Ternary alloy on the square lattice: how to share the energy among clusters

The infinite square lattice consists of the integer points (x, y), with metric R² = x² + y². Each site holds an atom X, Y or Z. An X or Y has the energy −μ, and a pair of them has V, labelled by its symmetry class and species. Z has no energy.

class | R² | example | pairs per site
1 | 1 | (0,0) to (1,0) | 2
3 | 4 | (0,0) to (2,0) | 2

Bound the ground-state energy per site, E₀, for (V₁_XX, V₁_YY, V₁_XY, V₃_XX, V₃_YY, V₃_XY, μ_X, μ_Y) = (3, 2, 1, 3, 1, 3, 13, 10), (8, 7, 6, 5, 4, −1, 21, 9) and (6, 2, 1, 1, 2, 1, 7, 11).

With θ and P the fractions of sites and of ordered pairs that hold those species, the energy per site is E = 2V₁_XX P₁_XX + 2V₁_YY P₁_YY + 4V₁_XY P₁_XY + 2V₃_XX P₃_XX + 2V₃_YY P₃_YY + 4V₃_XY P₃_XY − μ_X θ_X − μ_Y θ_Y. If a cluster's energy ε averages to E over its symmetry images, then E₀ ≥ min ε. Equal shares divide each coefficient by the number of such terms in the cluster. Optimized shares, from a linear program, move weight between terms that are congruent under the lattice's symmetries. Consistent marginals also allow differences of congruent products that are not in H, which average to zero too. Every bound is checked exactly on all states. The clusters need not be nested, and a site's letter also stands for its value.

sites | cluster | terms in θ_X, θ_Y, P₁_XX, P₁_YY, P₁_XY, P₃_XX, P₃_YY, P₃_XY | states up to symmetry
4 | a (0,0), b (2,0), c (0,1), d (2,1) | 4, 4, 2, 2, 4, 2, 2, 4 | 27
5 | a (0,−1), b (−1,0), c (0,0), d (1,0), e (0,1) | 5, 5, 4, 4, 8, 2, 2, 4 | 63
6 | a (0,0), b (2,0), c (0,1), d (2,1), e (0,2), f (2,2) | 6, 6, 4, 4, 8, 5, 5, 10 | 216
8 | a (0,0), b (1,0), c (2,0), d (0,1), e (2,1), f (0,2), g (1,2), k (2,2) | 8, 8, 8, 8, 16, 6, 6, 12 | 954

The 4-site cluster can be checked by hand. The table below lists its states up to symmetry, with their sums of the terms in θ_X, θ_Y, P₁_XX, P₁_YY, P₁_XY, P₃_XX, P₃_YY, P₃_XY, and their energies.
For (3, 2, 1, 3, 1, 3, 13, 10), equal shares for (θ_X, θ_Y, P₁_XX, P₁_YY, P₁_XY, P₃_XX, P₃_YY, P₃_XY) are (−13/4, −5/2, 3, 2, 1, 3, 1, 3), which gives ε₁ ≥ −13/2.
For (8, 7, 6, 5, 4, −1, 21, 9), equal shares are (−21/4, −9/4, 8, 7, 6, 5, 4, −1), which gives ε₂ ≥ −21/2.
For (6, 2, 1, 1, 2, 1, 7, 11), equal shares are (−7/4, −11/4, 6, 2, 1, 1, 2, 1), which gives ε₃ ≥ −11/2.

abcd | sums of its terms | 4ε₁ | 4ε₂ | 4ε₃
ZZZZ | 0, 0, 0, 0, 0, 0, 0, 0 | 0 | 0 | 0
ZZZX | 1, 0, 0, 0, 0, 0, 0, 0 | −13 | −21 | −7
ZZZY | 0, 1, 0, 0, 0, 0, 0, 0 | −10 | −9 | −11
ZZXX | 2, 0, 0, 0, 0, 1, 0, 0 | −14 | −22 | −10
ZZXY | 1, 1, 0, 0, 0, 0, 0, 1 | −11 | −34 | −14
ZZYY | 0, 2, 0, 0, 0, 0, 1, 0 | −16 | −2 | −14
ZXZX | 2, 0, 1, 0, 0, 0, 0, 0 | −14 | −10 | 10
ZXZY | 1, 1, 0, 0, 1, 0, 0, 0 | −19 | −6 | −14
ZXXZ | 2, 0, 0, 0, 0, 0, 0, 0 | −26 | −42 | −14
ZXXX | 3, 0, 1, 0, 0, 1, 0, 0 | −15 | −11 | 7
ZXXY | 2, 1, 0, 0, 1, 0, 0, 1 | −20 | −31 | −17
ZXYZ | 1, 1, 0, 0, 0, 0, 0, 0 | −23 | −30 | −18
ZXYX | 2, 1, 1, 0, 0, 0, 0, 1 | −12 | −23 | 3
ZXYY | 1, 2, 0, 0, 1, 0, 1, 0 | −25 | 1 | −17
ZYZY | 0, 2, 0, 1, 0, 0, 0, 0 | −12 | 10 | −14
ZYXX | 2, 1, 0, 0, 1, 1, 0, 0 | −20 | −7 | −17
ZYXY | 1, 2, 0, 1, 0, 0, 0, 1 | −13 | −15 | −17
ZYYZ | 0, 2, 0, 0, 0, 0, 0, 0 | −20 | −18 | −22
ZYYX | 1, 2, 0, 0, 1, 0, 0, 1 | −17 | −19 | −21
ZYYY | 0, 3, 0, 1, 0, 0, 1, 0 | −18 | 17 | −17
XXXX | 4, 0, 2, 0, 0, 2, 0, 0 | −4 | 20 | 28
XXXY | 3, 1, 1, 0, 1, 1, 0, 1 | −9 | 0 | 4
XXYY | 2, 2, 0, 0, 2, 1, 1, 0 | −22 | 24 | −16
XYXY | 2, 2, 1, 1, 0, 0, 0, 2 | −2 | −8 | 4
XYYX | 2, 2, 0, 0, 2, 0, 0, 2 | −14 | −20 | −20
XYYY | 1, 3, 0, 1, 1, 0, 1, 1 | −15 | 16 | −16
YYYY | 0, 4, 0, 2, 0, 0, 2, 0 | −16 | 52 | −12

For (3, 2, 1, 3, 1, 3, 13, 10), take species X where x − y ≡ 0 mod 4; species Z for 2; otherwise species Y (4-site cell). Its moments (θ_X, θ_Y, P₁_XX, P₁_YY, P₁_XY, P₃_XX, P₃_YY, P₃_XY) are (1/4, 1/2, 0, 0, 1/4, 0, 1/2, 0), so E₀ ≤ −25/4. The table gives a lowest state of each cluster under equal shares, and its lower bounds. Gaps, in brackets, are relative to the ordering energy (a uniformly random configuration’s energy minus this one’s), −35/9 + 25/4 = 85/36. Consistent marginals gain nothing over optimized shares on these clusters. An entry “same” repeats the bound to its left.

sites | lowest state | equal | optimized
4 | ZXXZ | −13/2 (11%) | same
5 | YYXYY | −33/5 (15%) | −25/4
6 | ZXYYXZ | −94/15 (0.71%) | −25/4
8 | ZYXYYXYZ | −79/12 (14%) | −25/4

So E₀ = −25/4. On 5 sites equal shares pick YYXYY, which, averaged over the cluster's symmetries, gives ⟨aˣcʸ⟩ = 0 but ⟨aʸcˣ⟩ = 1 (aˣ is 1 if a holds X, and otherwise 0), although these are congruent.

For (8, 7, 6, 5, 4, −1, 21, 9), take species Y where x − y ≡ 0 mod 4; species X for 2; otherwise species Z (4-site cell). Its moments are (1/4, 1/4, 0, 0, 0, 0, 0, 1/4), so E₀ ≤ −17/2. Gaps, in brackets, are relative to the ordering energy, −22/9 + 17/2 = 109/18. Consistent marginals gain nothing over optimized shares on these clusters.

sites | lowest state | equal | optimized
4 | ZXXZ | −21/2 (33%) | same
5 | XXZYY | −14 (91%) | −17/2
6 | XYZZYX | −58/5 (51%) | −17/2
8 | XZYZZYZX | −53/6 (5.5%) | −17/2

So E₀ = −17/2. On 5 sites equal shares pick XXZYY, which gives ⟨cʸ⟩ = 0 but ⟨aʸ⟩ = 1/2.

For (6, 2, 1, 1, 2, 1, 7, 11), take species X where x − y ≡ 0 mod 4; species Z for 1; otherwise species Y (4-site cell). Its moments are (1/4, 1/2, 0, 1/4, 1/8, 0, 0, 1/4), so E₀ ≤ −19/4. Gaps, in brackets, are relative to the ordering energy, −8/3 + 19/4 = 25/12. Consistent marginals gain nothing over optimized shares on these clusters.

sites | lowest state | equal | optimized
4 | ZYYZ | −11/2 (36%) | same
5 | XXZYY | −26/5 (22%) | −19/4
6 | ZYYZXY | −149/30 (10%) | −19/4
8 | ZXYXYYYZ | −61/12 (16%) | −19/4

So E₀ = −19/4. On 5 sites equal shares pick XXZYY, which gives ⟨cˣ⟩ = 0 but ⟨aˣ⟩ = 1/2.

The linear programs for the two largest clusters took 0.09 s on 6 sites and 0.3 s on 8 sites.